A quantum dot of 13 unit cubes in two layers

Layer 1:
A · · ·
B C D E
F G H ·

Layer 2:
· · · ·
I J · ·
K L M ·

Layers are stacked along z, with x to the right and y up the page. Bound the lowest eigenvalue λ of the continuum −∇² in the union of A to M, with ψ = 0 on its surface. Then bound the probabilities of some well-occupied cubes.

Bounds, including those on probabilities, are rounded outwards (lower ones down, upper ones up). Gaps and the probabilities' ranges come from the printed bounds.

Enlarging the dot lowers λ, so the enclosing 4×3×2 box gives λ ≥ π²(1/16 + 1/9 + 1/4) ≥ 4.180. The ball of the same volume 13, with a radius just under 1.4587, lies lower too (Faber–Krahn), so λ ≥ π²/1.4587² ≥ 4.638. Along a wall-to-wall chord of length ℓ, the kinetic energy is at least π²/ℓ² per unit probability. Summed over the axis-parallel chords through a point, 1/ℓ² is 1/16 + 1/9 + 1/4 = 61/144 in B; 1/9 + 1/9 + 1/4 = 17/36 in F; 1/16 + 1/4 + 1/4 = 9/16 in C; 1/9 + 1/4 + 1/4 = 11/18 in G, H, K and L; 1/4 + 1/4 + 1/4 = 3/4 in I and J; 1/16 + 1/4 + 1 = 21/16 in D; and no less in A, E and M. So λ ≥ 61π²/144 ≥ 4.180.

A plane section, which costs at least its own lowest level (certified separately), can replace two of the chords. Each cube then pays for its section and for the chord normal to it.

normal | sections and their lower bounds | a cheapest cube | λ ≥
x | ABFIK 4.69; CGJL 4.93; DHM 9.58; E 19.73 | B: 4.69 + π²/16 | 5.30
y | FGHKLM 3.56; BCDEIJ 4.69; A 19.73 | F: 3.56 + π²/9 | 4.65
z | ABCDEFGH 3.41; IJKLM 4.69 | B: 3.41 + π²/4 | 5.87

The inscribed 2×2×2 box BCFGIJKL gives λ ≤ 3π²/4 ≤ 7.403. A better trial state mixes the normalized ground states of three boxes, each extended by zero: u₁ on BCFGIJKL (2×2×2, level 7.403), u₂ on BCDFGH (3×2×1, level 13.44) and u₃ on FGHKLM (3×1×2, level 13.44). Where they overlap, (∫uᵢuⱼ, ∫∇uᵢ·∇uⱼ) is (0.486, 2.94) for u₁u₂ and u₁u₃; (0.360, 2.18) for u₂u₃. These are rounded to the safe side, and ψ = 10u₁ + u₂ + u₃ has ∫ψ² ≥ 122.16 and ∫|∇ψ|² ≤ 889.14, so λ ≤ 7.279.

Hersch's method gives each shared face its own number p, and adds p∫ψ² over that face to the energy on one side and −p∫ψ² on the other, which changes nothing in total. Each cube then separates into intervals with these Robin coefficients at their ends (∞ at walls), and λ is at least the lowest cube's level. The table gives each interval's two coefficients and its ground state, with rounded constants and coordinates measured within the cube, and adds up the exact levels, each rounded down.

cube | x ends: ground state | y | z | level ≥
A | (∞, ∞): sin(πx) | (−3.62, ∞): sinh(3.61(1−y)) | (∞, ∞): sin(πz) | 9.86 − 13.07 + 9.86 = 6.65
B | (∞, −0.07): sin(1.52x) | (0.02, 3.62): sin(1.25(1−y) + 0.33) | (∞, 0.15): sin(1.66z) | 2.32 + 1.57 + 2.75 = 6.64
C | (0.07, 1.97): sin(1.12(1−x) + 0.52) | (−0.08, ∞): sin(1.52(1−y)) | (∞, 0.34): sin(1.76z) | 1.24 + 2.30 + 3.10 = 6.64
D | (−1.97, 3.62): sinh(1.95(1−x) + 0.60) | (−0.8, ∞): sin(0.759(1−y)) | (∞, ∞): sin(πz) | −3.79 + 0.57 + 9.86 = 6.64
E | (−3.62, ∞): sinh(3.61(1−x)) | (∞, ∞): sin(πy) | (∞, ∞): sin(πz) | −13.07 + 9.86 + 9.86 = 6.65
F | (∞, −0.3): sin(1.35x) | (∞, −0.02): sin(1.56y) | (∞, −0.03): sin(1.55z) | 1.82 + 2.42 + 2.40 = 6.64
G | (0.3, 1.34): cos(1.13x − 0.26) | (∞, 0.08): sin(1.62y) | (∞, 0.15): sin(1.66z) | 1.27 + 2.62 + 2.75 = 6.64
H | (−1.34, ∞): sinh(1.05(1−x)) | (∞, 0.8): sin(1.96y) | (∞, 0.86): sin(1.98z) | −1.10 + 3.83 + 3.92 = 6.65
I | (∞, −0.31): sin(1.34x) | (0.12, ∞): sin(1.64(1−y)) | (−0.15, ∞): sin(1.47(1−z)) | 1.80 + 2.70 + 2.15 = 6.65
J | (0.31, ∞): sin(1.75(1−x)) | (−0.28, ∞): sin(1.37(1−y)) | (−0.34, ∞): sin(1.32(1−z)) | 3.05 + 1.87 + 1.73 = 6.65
K | (∞, −0.26): sin(1.39x) | (∞, −0.12): sin(1.49y) | (0.03, ∞): sin(1.59(1−z)) | 1.91 + 2.22 + 2.52 = 6.65
L | (0.26, 1.98): sin(1.23(1−x) + 0.55) | (∞, 0.28): sin(1.73y) | (−0.15, ∞): sin(1.47(1−z)) | 1.50 + 2.99 + 2.15 = 6.64
M | (−1.98, ∞): sinh(1.89(1−x)) | (∞, ∞): sin(πy) | (−0.86, ∞): sin(0.639(1−z)) | −3.58 + 9.86 + 0.40 = 6.68

Hence λ ≥ 6.64, set by B, C, D, F, G and L, which beats the planes' 5.87. Subdividing tightens this. Each row below uses the optimal p on its grid for the lower bound, and Rayleigh–Ritz with piecewise triquadratic functions for the upper one. Graded parts grow as 1:3:5 from both ends.

parts per side | numbers p | functions | lower | upper | gap/upper | time
1 | 19 | 41 | 6.66 | 7.02 | 5.1% | 9 ms
2 equal | 232 | 547 | 6.74 | 6.93 | 2.7% | 40 ms
4 equal | 2176 | 5447 | 6.814 | 6.900 | 1.2% | 0.5 s
4 graded | 2176 | 5447 | 6.837 | 6.895 | 0.84% | 0.4 s
6 graded | 7704 | 19691 | 6.861 | 6.891 | 0.44% | 3.9 s

Add a potential ±v where the ground state has probability P. As a trial state it gives λ(±v) ≤ λ ± vP, so with λ ≤ 6.891, Hersch's lower bounds on λ(+v) and λ(−v) confine P.

place | v | λ(+v) ≥ | λ(−v) ≥ | proved range of P | best trial state
G | 2 | 7.130 | 6.461 | 11.9% to 21.5% | 16.4%
C | 2 | 7.104 | 6.498 | 10.6% to 19.7% | 14.8%
L | 2 | 7.092 | 6.511 | 10.0% to 19.0% | 14.2%